Weighted clusters for the spin-1/2 J–Q model on the staggered dimer cubic lattice, J = (1, 0.8, 0.5), Q = 0.5

Spins 1/2 sit on the infinite staggered dimer cubic lattice. Its 3D cell has two sites (A1, A2), and A2(−1,1,1) is A2 shifted by (−1,1,1) cells. Each cell's six bonds form three symmetry classes:
class 1, J₁ = 1: A1–A2 (making dimers)
class 2, J₂ = 0.8: A1–A2(−1,1,1) (making dimers)
class 3, J₃ = 0.5: A1–A2(−1,0,0), A1–A2(0,0,1), A1–A2(−1,1,0), A1–A2(0,1,1) (making sheets)
H = Σ J Sᵢ·Sⱼ − Q Σ R counts each bond once, with Q = 0.5 and ħ = 1. Each cell has a term R on the rings A1–A2(−1,1,1)–A1(0,0,1)–A2(0,0,1), A1–A2(−1,1,1)–A1(0,1,1)–A2(0,1,1), A1–A2–A1(1,−1,0)–A2(0,0,1) and A1–A2–A1(1,0,0)–A2(0,1,1). On a ring 1–2–3–4, R = Π₁₂Π₃₄ + Π₁₄Π₂₃, with the singlet projector Πᵢⱼ = 1/4 − Sᵢ·Sⱼ. Bound the ground-state energy per site, e.

Bounds are rounded outwards (lower ones down, upper ones up). Unless stated otherwise, gaps and percentages come from the printed numbers.

Let c₁, c₂, c₃ be the means of ⟨S·S⟩ over each class and r that of ⟨R⟩ over the rings. Then e = 0.5 c₁ + 0.4 c₂ + c₃ − r. One bond has S·S = −3/4, 1/4 at total spin 0, 1, with levels −0.75, 0.25 in class 1; −0.6, 0.2 in class 2; −0.375, 0.125 in class 3. R lies between 0 and 3/2. Term by term, e ≥ −(5/2) × 0.75 − (1/2) × 0.6 − 2 × 0.375 = −2.9250.

Any state bounds e from above. These repeat a unit along the given cell vectors, perhaps with commuting or disjoint gates on top, so that interval arithmetic can evaluate them on the infinite lattice.
optimized unit | repeated by | e ≤
two unentangled spins | (1,0,0) (0,1,0) (0,0,1) | −0.975 + 10⁻⁶
one 16-site cluster | (2,−2,0) (1,1,0) (1,0,2) | −1.1657
one 16-site cluster joined by four 4-site gates | (2,−2,0) (1,1,0) (1,0,2) | −1.2177

For Anderson's cluster bound, spread one cell's total couplings, 1 for c₁, 0.8 for c₂, 2 for c₃ and −2 for r, over the matching terms in a cluster, to make an operator W. Averaged over its symmetry copies, ⟨W⟩ = 2e in the ground state, so e ≥ λ/2 for its lowest eigenvalue λ. The weights can be tuned, and other terms added with weights that cancel over equivalent places, since neither changes that average. These are six of 48 clusters tried with tuned weights, each the best trade-off of bound and simplicity in its size range, except III, picked as a weaker contrast:
I, a class-3 bond with four of its ten neighbours: A1, A2(−1,0,0), A1(−1,0,0), A2(−1,1,1), A1(0,−1,0), A1(−1,0,−1)
II, a class-3 bond with six of its ten neighbours: A1, A2(−1,0,0), A1(−1,0,0), A2(−1,1,1), A1(0,−1,−1), A2, A1(0,−1,0), A1(−1,0,−1)
III, a class-1 bond with eight of its ten neighbours: A1, A2, A1(1,0,0), A1(0,0,−1), A2(−1,0,0), A2(0,0,1), A1(1,−1,0), A1(0,−1,−1), A2(−1,1,0), A2(0,1,1)
IV, A1 with its six neighbours and four further sites: A1, A2(−1,1,1), A2, A2(−1,0,0), A2(0,0,1), A2(−1,1,0), A2(0,1,1), A1(−1,0,0), A1(0,0,1), A1(−1,1,0), A1(0,1,1)
V, A1 with its six neighbours and six further sites: A1, A2(−1,1,1), A2, A1(−1,1,1), A1(1,−1,−1), A2(−1,0,0), A2(0,0,1), A2(−1,1,0), A2(0,1,1), A1(−1,0,0), A1(0,0,1), A1(−1,1,0), A1(0,1,1)
VI, a class-2 bond with its ten neighbours and four further sites: A1, A2(−1,1,1), A2, A1(−1,1,1), A1(1,−1,−1), A2(−2,2,2), A2(1,−1,−1), A1(−2,2,2), A1(−1,0,0), A1(0,0,1), A2(−1,0,0), A2(0,0,1), A1(−1,1,0), A1(0,1,1), A2(−1,1,0), A2(0,1,1)

The table has certified lower bounds on e, with the number of free weights in brackets. The gap is from a row's best bound to the best trial state's energy, relative to 1.0927, that state's depth below the infinite-temperature energy −0.125.
cluster | sites | bonds by class | equal weights | tuned weights | added pair terms | added four-site terms | gap | seconds
I | 6 | 1+1+4 | −2.2340 | −2.1074 (2) | −2.0976 (4) | −2.0960 (5) | 80% | <0.1
II | 8 | 2+2+5 | −1.9750 | −1.5190 (6) | −1.5043 (12) | −1.5021 (36) | 26% | 0.3
III | 10 | 1+4+8 | −2.0404 | none free | none free | none free | 75% | 0.2
IV | 11 | 5+1+8 | −1.9737 | −1.4462 (2) | −1.4267 (6) | −1.4265 (48) | 19% | 0.8
V | 13 | 6+2+8 | −1.9426 | −1.4192 (4) | −1.4094 (12) | −1.4094 (130) | 18% | 5
VI | 16 | 8+3+8 | −1.9019 | −1.4114 (3) | −1.3974 (9) | not run | 16% | 12
On VI, tuned weights close 72% of the gap from −1.9019 and added pair terms 2.0%. The 8 sites of II beat the 10 of III by 0.5383.

Number the sites of V from 1 to 13. Each row's terms share its weight evenly.
for | terms | equal weight | mean in a ground state of that W | tuned weight
c₁ | 1–3 | 1/6 | −0.021 | 1.4
c₁ | 2–4 | 1/6 | −0.026 | 1
c₁ | 6–10, 7–11, 8–12, 9–13 | 2/3 | −0.724 | −1.4
c₂ | 1–2 | 0.4 | −0.653 | 0.6
c₂ | 3–5 | 0.4 | −0.749 | 0.2
c₃ | 1–6, 1–7, 1–8, 1–9 | 1 | −0.145 | 1.2
c₃ | 2–10, 2–11, 2–12, 2–13 | 1 | −0.145 | 0.8
r | 1–2–11–7, 1–2–13–9, 10–6–1–2, 12–8–1–2 | −2 | 1.272 | −2
Equal weights let c₁ be −0.724 on 6–10 but −0.021 on the equivalent 1–3. Tuning gives these two terms the weights −0.35 and 1.4, and both means become −0.397 in a mixture of the tuned W's lowest states. For total Sᶻ = 1/2, 3/2, 5/2, 7/2, 9/2, W's lowest levels are −2.8388, −2.8100, −2.8100, −2.8100, −2.7190, and no other sector goes below the least of them. With these rounded weights, interval Cholesky factorization proves W ≥ −2.8389, so e ≥ −1.4195. The table's −1.4192 comes from a separate certificate, with the weights tuned to seven decimals.

That optimum still tells apart operators that the lattice makes equivalent. Added terms equalize the sets (a) and (b) in turn, each the best of up to four tried, using five of the eight further free weights.
set | added terms | mean just before its turn | weight
(a) | S·S on 1–10, 1–11, 1–12, 1–13 | 0.206 | −0.62
(a) | S·S on 2–6, 2–7, 2–8, 2–9 | 0.215 | −0.73
(a) | S·S on 3–6, 3–7, 3–8, 3–9 | 0.224 | 0.5
(a) | S·S on 4–10, 4–11, 4–12, 4–13 | 0.232 | 0.85
(b) | S·S on 1–4 | 0.212 | 0.31
(b) | S·S on 1–5 | 0.201 | −0.38
(b) | S·S on 2–3 | 0.212 | 0.07
The eight earlier weights are now 1.11, 1.36, −1.47, 0.74, 0.06, 0.61, 1.39, −2. With this rounding, W ≥ −2.8190, so e ≥ −1.4095, a gain of 0.01. With unrounded weights, the two steps bring 91% and 9% of the gain. The table's −1.4094 comes from a separate certificate, with all twelve free weights tuned to seven decimals.

The best lower bound is the table's entry for VI with added pair terms, whose certificate isn't printed. So −1.3974 ≤ e ≤ −1.2177, which is 0.2427 to 0.4224 below the unentangled state's −0.975. Diagonalizing 20 sites with periods (2,1,1) (2,−2,0) (1,0,2) gives an uncertified −1.3407.
uncertified mean | optimum of cluster VI | best trial state | difference × coefficient in e
c₁ | −0.3823 | −0.3953 | −0.0065
c₂ | −0.3898 | −0.3726 | 0.0069
c₃ | −0.2692 | −0.2121 | 0.0571
r | 0.7811 | 0.6589 | 0.1222
The last column adds up to 0.1797, which is cluster VI's gap.

Retuning cluster V, without added terms, at other values of Q gives these bounds, beside its uncertified means:
Q | e ≥ | c₁ | c₂ | c₃ | r
−0.1 | −0.5011 | −0.40 | −0.33 | −0.31 | 0.67
0.1 | −0.7918 | −0.40 | −0.38 | −0.29 | 0.76
0.3 | −1.1020 | −0.40 | −0.40 | −0.27 | 0.79
0.7 | −1.7426 | −0.39 | −0.39 | −0.25 | 0.82
0.9 | −2.0731 | −0.38 | −0.38 | −0.23 | 0.83
1.3 | −2.7449 | −0.38 | −0.37 | −0.21 | 0.84
Used as a trial state at another Q, the original ground state has energy e + (−2r)(Q − 0.5), which can't be below that row's bound. Since e ≤ −1.2177, Q = 1.3 gives r ≤ (−2.7449 + 1.2177)/(−1.6) ≤ 0.955 and Q = −0.1 gives r ≥ (−0.5011 + 1.2177)/1.2 ≥ 0.597.